Bottom of the lowest band, from local energies, in a body-centred cubic lattice with space group Ia3̄d

A particle in the infinite continuum has H = −∇² + V, where

V = −2.5 C₁ − 0.8 C₂
C₁ = sin 2x cos y sin z + cyclic
C₂ = cos 4x + cos 4y + cos 4z

Lengths are in units of a/2π and energies of (2πħ/a)²/2m, for a cube of side a. Reciprocal vectors G = (h, j, l) have integer entries with h + j + l even, and |G|² = h² + j² + l². Bound the least energy E₀, which is measured from V's mean. “+ cyclic” adds the two images, under x → y → z → x, of all the terms before it in its sum.

Bounds and percentage ranges are rounded outwards (lower limits down, upper ones up). Percentages come from the printed numbers.

Term by term V ≥ −(2.5×3 + 0.8×3) = −9.9, and subdividing the cell proves V ≥ v = −3.38. To improve on E₀ ≥ −3.38, write H = (∇ + ∇S)†·(∇ + ∇S) + ε, with S real and periodic. Here ε = V + ∇²S − |∇S|² is the local energy of exp(−S). The first term is nonnegative and annihilates exp(−S), so min ε ≤ E₀ ≤ max ε (Barta).

Build S from C₁ and C₂. Each symmetrized wave C below has −∇²C = tC, so its coefficient in ∇Cᵢ·∇Cⱼ is that in CᵢCⱼ times (tᵢ + tⱼ − t)/2.

wave | t | size at most
C₁ | 6 | 3
C₂ | 16 | 3
C₃ = cos(2x + 2y) + cos(2x − 2y) + cyclic | 8 | 6
C₄ = sin 3x sin 2y cos z − cos 3x sin y sin 2z + cyclic | 14 | 6
C₅ = cos 4x cos 2y − cos 4x cos 2z + cyclic | 20 | 6
C₆ = cos 3x sin 3y sin 2z + cyclic | 22 | 3
C₇ = cos 4x cos 2y cos 2z + cyclic | 24 | 3
C₈ = sin 5x sin 2y cos z + cos 5x sin y sin 2z + cyclic | 30 | 6
C₉ = cos(4x + 4y) + cos(4x − 4y) + cyclic | 32 | 6
C₁₀ = sin 6x cos y sin z + cyclic | 38 | 3
C₁₁ = cos 8x + cos 8y + cos 8z | 64 | 3

C₁² = 3/8 + (1/4) C₁ − (1/16) C₃ + (1/4) C₄ − (1/8) C₂ − (1/8) C₅ − (1/4) C₆ + (1/8) C₇, so |∇C₁|² = 9/4 + (3/4) C₁ − (1/8) C₃ − (1/4) C₄ + (1/4) C₂ + (1/2) C₅ + (5/4) C₆ − (3/4) C₇
C₁C₂ = −(1/2) C₁ − (1/2) C₄ + (1/2) C₈ + (1/2) C₁₀, so ∇C₁·∇C₂ = −4 C₁ − 2 C₄ − 2 C₈ − 4 C₁₀
C₂² = 3/2 + C₉ + (1/2) C₁₁, so |∇C₂|² = 24 − 8 C₁₁

For S = s₁C₁ + s₂C₂, ε has mean −2.25 s₁² − 24 s₂², and its terms include C₁ times −2.5 − 6 s₁ − 0.75 s₁² + 8 s₁s₂ and C₂ times −0.8 − 16 s₂ − 0.25 s₁².

The coefficients −5/12 and −0.05 would make ∇²S cancel V. Tuned for a term-by-term estimate, S = −0.4 C₁ − 0.052 C₂ gives
ε = −0.424896 − 0.0536 C₁ − 0.008 C₂ + 0.02 C₃ + 0.1232 C₄ − 0.08 C₅ − 0.2 C₆ + 0.12 C₇ + 0.0832 C₈ + 0.1664 C₁₀ + 0.021632 C₁₁.
The waves add up to at most 3.5473 in size, so E₀ ≥ −3.973, which is no better than v.

Tuned for the true minimum, S = −0.34 C₁ − 0.043 C₂ gives
ε = −0.304476 − 0.42974 C₁ − 0.1409 C₂ + 0.01445 C₃ + 0.08738 C₄ − 0.0578 C₅ − 0.1445 C₆ + 0.0867 C₇ + 0.05848 C₈ + 0.11696 C₁₀ + 0.014792 C₁₁.
At (0, 0, π/2), ε ≈ −0.798, and subdivision proves −0.799 ≤ ε ≤ 0.63 everywhere.

Since min ε is concave in S, it can be maximized numerically, and then proved by subdivision. The listed waves join S in order of their terms' sizes in the last ε above. The shortfall is measured from the upper end of −0.4254 ≤ E₀ ≤ −0.4253, which Ritz's method and a Schur complement give in 570 fully symmetric functions (the ground state is positive, so it has that symmetry).

waves in S | rounded coefficients of C₁, C₂ | E₀ ≥ | relative shortfall | time
C₁ and C₂ | −0.34, −0.043 | −0.797 | 87% | 2.5 s
+ C₄, C₆ | −0.35, −0.047 | −0.692 | 63% | 0.5 s
+ C₅, C₈, C₁₀ | −0.38, −0.052 | −0.550 | 29% | 0.7 s
+ C₃, C₇, C₉, C₁₁ | −0.39, −0.051 | −0.475 | 12% | 0.97 s

The dual of the first row minimizes the energy over densities subject only to the uncertainty relation ⟨−∇²⟩ ≥ 9 ⟨C₁⟩²/⟨9/4 + (3/4) C₁ − (1/8) C₃ − (1/4) C₄ + (1/4) C₂ + (1/2) C₅ + (5/4) C₆ − (3/4) C₇⟩ and those for other mixtures of C₁ and C₂. These means are uncertified:

mean of | relaxed density | ground state
C₁ | 0.42 | 0.29
C₂ | 0.40 | 0.09
−∇² | 0.56 | 0.38

Second-order perturbation theory gives −2.5²×(3/8)/6 − 0.8²×(3/2)/16 ≈ −0.45063, which is provably too low, by 5.9% to 6.0% of |E₀|.